The first gap of a non-separable three-dimensional optical lattice, without searching the zone

An atom in the infinite continuum has H = −(∂x² + ∂y² + 2∂z²) + V, of period 2π in each coordinate, with

V = −0.6 C₁ − 0.6 C₂ − 0.6 C₃ − 0.6 C₄ + 0.3 C₅
C₁ = cos x
C₂ = cos y
C₃ = cos z
C₄ = cos x cos z
C₅ = cos 2x cos y cos z

All quantities are dimensionless, and Eₙ(k) is the nth Bloch level. Bound Δ = min E₂(k) − max E₁(k).

Bounds are rounded outwards (lower ones down, upper ones up). Percentages and bounds on Δ come from the printed numbers.

First compare with separable potentials. For factors in [−1, 1], a product falls short of 1 by at most the sum of their shortfalls, and is at most the mean of their squares. Both bounds are exact at the origin:

−1 + cos x + cos z ≤ C₄ ≤ 1/2 + (1/4) cos 2x + (1/4) cos 2z
−2 + cos 2x + cos y + cos z ≤ C₅ ≤ 1/2 + (1/6) cos 4x + (1/6) cos 2y + (1/6) cos 2z
V ≥ V₋ = −0.9 − 0.6 cos x + 0.15 cos 2x − 0.3 cos y − 0.3 cos z − 0.15 cos 2z
V ≤ V₊ = 0.75 − 1.2 cos x + 0.05 cos 4x − 0.6 cos y + 0.05 cos 2y − 1.2 cos z + 0.05 cos 2z

Their bands are sums of one-dimensional bands, whose edges are periodic or antiperiodic levels. Leaving out the constants:

axis | V₋: band 1 starts above | V₋: band 2 starts above | V₊: band 1 ends below
x | −0.148 | 0.470 | −0.484
y | −0.044 | 0.387 | −0.082
z | −0.025 | 0.648 | −0.170

So E₁ ≤ 0.75 − 0.484 − 0.082 − 0.17 = 0.014 and, exciting along y, E₂ ≥ −0.9 − 0.148 + 0.387 − 0.025 = −0.686. These bounds overlap, so they don't decide whether there is a gap.

Next put walls at x, y, z = ±π. Every Bloch state is allowed by free (Neumann) walls, and every state within hard (Dirichlet) walls obeys any Bloch condition. So at all k, E₂ is at least the second free level N₂, and E₁ at most the first hard level D₁. The box's states separate by parity. Term by term V ≥ −(0.6×1 + 0.6×1 + 0.6×1 + 0.6×1 + 0.3×1) = −2.7, and subdividing the cell proves V ≥ v = −2.11.

The factor cosⁿ(x/2) vanishes on the walls, and has ⟨−∂x²⟩ = n²/(8n − 4) and ⟨cos hx⟩ = n!²/[(n − h)!(n + h)!]. The product with n = 2, 2 and 1 has kinetic energy 1/3 + 1/3 + 1/2, and ⟨C₁⟩ = 2/3, ⟨C₂⟩ = 2/3, ⟨C₃⟩ = 1/2, ⟨C₄⟩ = 1/3 and ⟨C₅⟩ = 1/18. So D₁ ≤ −0.116.

N₂ is the least of the second all-even free level and the other parities' lowest ones.

In large bases of sines and cosines, Ritz's method and a Schur complement, with V ≥ −2.11 on the omitted functions, give:

walls | first function | its energy | lowest level | second level
free | 1 | 0 | [−0.511, −0.510] | [0.753, 0.754]
free | sin(z/2) | 0.8 | [0.544, 0.545] | –
free | sin(y/2) | 0.55 | [0.12883, 0.12884] | –
free | sin(x/2) | 0.55 | [0.269, 0.270] | –
free | sin(y/2) sin(z/2) | 1.35 | [1.203, 1.204] | –
free | sin(x/2) sin(z/2) | 1.2 | [1.017, 1.018] | –
free | sin(x/2) sin(y/2) | 1.1 | [0.943, 0.944] | –
free | sin(x/2) sin(y/2) sin(z/2) | 1.75 | [1.668, 1.669] | –
hard | cos(x/2) cos(y/2) cos(z/2) | −0.05 | [−0.20578, −0.20577] | –

So N₂ ≥ 0.12883, from the sin(y/2) level, D₁ ≤ −0.20577, and Δ ≥ 0.33460. Conversely, E₂ ≤ 0.12884 at k = (0, 1/2, 0) and E₁ ≥ −0.20578 at (1/2, 1/2, 1/2), so Δ ≤ 0.33462. Reflected in the walls, a box's states are Bloch states, and here the walls lose nothing within the precision. Smaller bases, with at least one function for each level, fall short of that upper bound on Δ as follows.

kinetic energy up to | free functions | N₂ ≥ | D₁ ≤ | Δ ≥ | relative shortfall | time
1 | 10 | −1.01 | −0.04 | −0.97 | 390% | 67 ms
2.5 | 26 | −0.07 | −0.04 | −0.03 | 109% | 0.2 s
5 | 59 | 0.122 | −0.199 | 0.321 | 4.1% | 66 ms
10 | 138 | 0.12873 | −0.20542 | 0.33415 | 0.14% | 81 ms
20 | 343 | 0.12883 | −0.20577 | 0.33460 | 0.0060% | 0.1 s

Moving one pair of walls to 0 and 2π gives N₂ ≥ −0.462 and D₁ ≤ 0.641 for x; N₂ ≥ −0.438 and D₁ ≤ 0.347 for y; N₂ ≥ −0.318 and D₁ ≤ 0.73 for z. Each of these fails to separate the bands.